Replacing the long-range repulsion in an acyclic C₁₁H₁₃ radical by a short-range lower bound

The molecule is C₁₁H₁₃, with the SMILES [CH2]C(=CC=C)C(=C)C(=C)C=C. Its 11 carbons, numbered in that order, have one π orbital each, and the 10 bonds are 1–2–3–4–5, 6–7, 8–9, 10–11, 2–6, 6–8 and 8–10. The Hamiltonian is H = −t Σ hᵢⱼ + U Σ nᵢ↑nᵢ↓ + Σ Vᵢⱼ(nᵢ − 1)(nⱼ − 1), where hᵢⱼ = Σσ (c†ᵢσ cⱼσ + h.c.) hops along a bond. Here t = 2.4 eV and U = 11.13 eV. The geometry is idealized as flat, with bonds of 1.4 Å and 120° angles; 6–2–3–4, 1–2–6–7, 2–3–4–5, 2–6–8–10 and 6–8–10–11 are trans. The last sum has each pair of atoms once. At r Å apart, Vᵢⱼ is the Mataga–Nishimoto form U/(1 + Ur/14.4) rounded to 0.01 eV, which at the shortest distances gives 5.35 eV at 1.40 Å, 3.87 eV at 2.425 Å and 3.52 eV at 2.80 Å.

E₀ is the lowest energy of this finite Pariser–Parr–Pople model with 11 π electrons. How much of the repulsion can a short-range model keep, while staying below it as an operator?

Bounds are rounded outwards (lower ones down, upper ones up), and the uniform repulsion W is rounded down. Errors come from the printed numbers.

Up to one-body terms the repulsion is ½Σᵢⱼ Vᵢⱼnᵢnⱼ, with Vᵢᵢ = U. Some of its rows are:
atom 1: 11.13, 5.35, 3.87, 3.52, 2.62, 3.87, 2.88, 3.52, 3.87, 2.62, 2.27
atom 2: 5.35, 11.13, 5.35, 3.87, 2.88, 5.35, 3.87, 3.87, 3.52, 2.88, 2.34
atom 3: 3.87, 5.35, 11.13, 5.35, 3.87, 3.87, 3.52, 2.88, 2.62, 2.34, 1.95
atom 4: 3.52, 3.87, 5.35, 11.13, 5.35, 2.88, 2.62, 2.34, 2.27, 1.95, 1.68
atom 5: 2.62, 2.88, 3.87, 5.35, 11.13, 2.34, 2.27, 1.95, 1.87, 1.68, 1.47
atom 6: 3.87, 5.35, 3.87, 2.88, 2.34, 11.13, 5.35, 5.35, 3.87, 3.87, 2.88

Put xᵢ = nᵢ − 1, so that Σxᵢ = 0; all eigenvalues below are on such neutral vectors. If V − W is positive semidefinite on them, dropping ½x·(V − W)x can only lower the energy. This is Onsager's argument, and it leaves the repulsion W and a one-body potential. The simpler model's ground state, tried in the full H, also gives an upper bound. A uniform on-site W can be as large as V's least eigenvalue, 4.539 eV, whose charge pattern is (0.16, −0.47, 0.25, −0.13, 0.03, 0.56, −0.23, −0.47, 0.15, 0.24, −0.10). With W = 4.53 eV, the dropped term's mean in H's numerical ground state is spread over V's eigenvectors as follows.

eigenvalue v | ⟨x²⟩ along it | ½(v − 4.53)⟨x²⟩
4.539 | 0.5231 | 0.002
4.844 | 0.5013 | 0.079
5.289 | 0.4556 | 0.173
5.762 | 0.4396 | 0.271
6.244 | 0.3796 | 0.325
6.705 | 0.2530 | 0.275
7.844 | 0.1317 | 0.218
9.197 | 0.1542 | 0.360
10.923 | 0.0820 | 0.262
15.970 | 0.0229 | 0.131

A small semidefinite program then chooses, for each of three ranges, a W that is positive semidefinite on neutral vectors and makes that mean nearly least, and V − W ⪰ 0 is checked exactly after rounding. The table has each entry where some W isn't 0.

atom or pair | V | W on-site | W up to one bond | W up to two bonds
1 | 11.13 | 6.24 | 6.84 | 6.00
2 | 11.13 | 3.88 | 6.07 | 6.27
3 | 11.13 | 5.30 | 6.08 | 6.25
4 | 11.13 | 3.80 | 6.49 | 8.01
5 | 11.13 | 7.07 | 7.92 | 8.99
6 | 11.13 | 4.23 | 5.37 | 7.17
7 | 11.13 | 5.77 | 6.71 | 7.29
8 | 11.13 | 4.16 | 6.12 | 7.13
9 | 11.13 | 5.70 | 6.13 | 6.33
10 | 11.13 | 4.23 | 6.56 | 6.37
11 | 11.13 | 6.19 | 7.69 | 7.90
1–2 | 5.35 | 0 | 1.05 | 0.56
2–3 | 5.35 | 0 | 0.89 | 0.75
2–6 | 5.35 | 0 | 0.59 | 1.39
3–4 | 5.35 | 0 | 0.68 | 1.48
4–5 | 5.35 | 0 | 1.67 | 2.88
6–7 | 5.35 | 0 | 0.51 | 1.60
6–8 | 5.35 | 0 | 0.76 | 1.67
8–9 | 5.35 | 0 | 0.78 | 1.13
8–10 | 5.35 | 0 | 0.87 | 1.32
10–11 | 5.35 | 0 | 1.52 | 1.54
1–3 | 3.87 | 0 | 0 | −0.40
1–6 | 3.87 | 0 | 0 | 0.25
2–4 | 3.87 | 0 | 0 | 0.19
2–7 | 3.87 | 0 | 0 | 0.35
2–8 | 3.87 | 0 | 0 | 0.35
3–5 | 3.87 | 0 | 0 | 0.68
3–6 | 3.87 | 0 | 0 | 0.19
6–9 | 3.87 | 0 | 0 | 0.35
6–10 | 3.87 | 0 | 0 | 0.15
7–8 | 3.87 | 0 | 0 | 0.59
8–11 | 3.87 | 0 | 0 | 0.58
9–10 | 3.87 | 0 | 0 | −0.21

Each interacting model's energy is certified by Barta's inequality in Lieb's cone of spin-reflection-positive states, in about 0.8 s. The best determinant found gives −15.999 eV, which is 2.246 eV above the last row's upper bound. Errors are measured from that bound, as shares of this correlation energy.

W | largest eigenvalue of V − W | dropped term's mean in H's state | Σ⟨nᵢ↑nᵢ↓⟩ in the simpler model | E₀ ≥ | E₀ ≤ | lower bound's error
none (Hartree) | 15.97 | 8.762 | 2.67 | −30.587 | −14.245 | 550%
uniform on-site | 11.44 | 2.096 | 1.75 | −20.621 | −17.914 | 106%
on-site | 10.97 | 1.454 | 1.63 | −19.859 | −18.058 | 72%
up to one bond | 7.48 | 0.594 | 1.54 | −18.874 | −18.206 | 28%
up to two bonds | 6.18 | 0.380 | 1.52 | −18.642 | −18.226 | 18%
all of V | 0.00 | 0.000 | 1.47 | −18.246 | −18.245 | –

Cutting V off in the fluctuations x, while keeping the one-body potential, isn't safe. Taking U alone or U and the bonds' Vᵢⱼ as W leaves least eigenvalues of −6.59 and −8.36 eV in V − W, and gives energies of about −12.457 and −18.257 eV, the first of which is above E₀.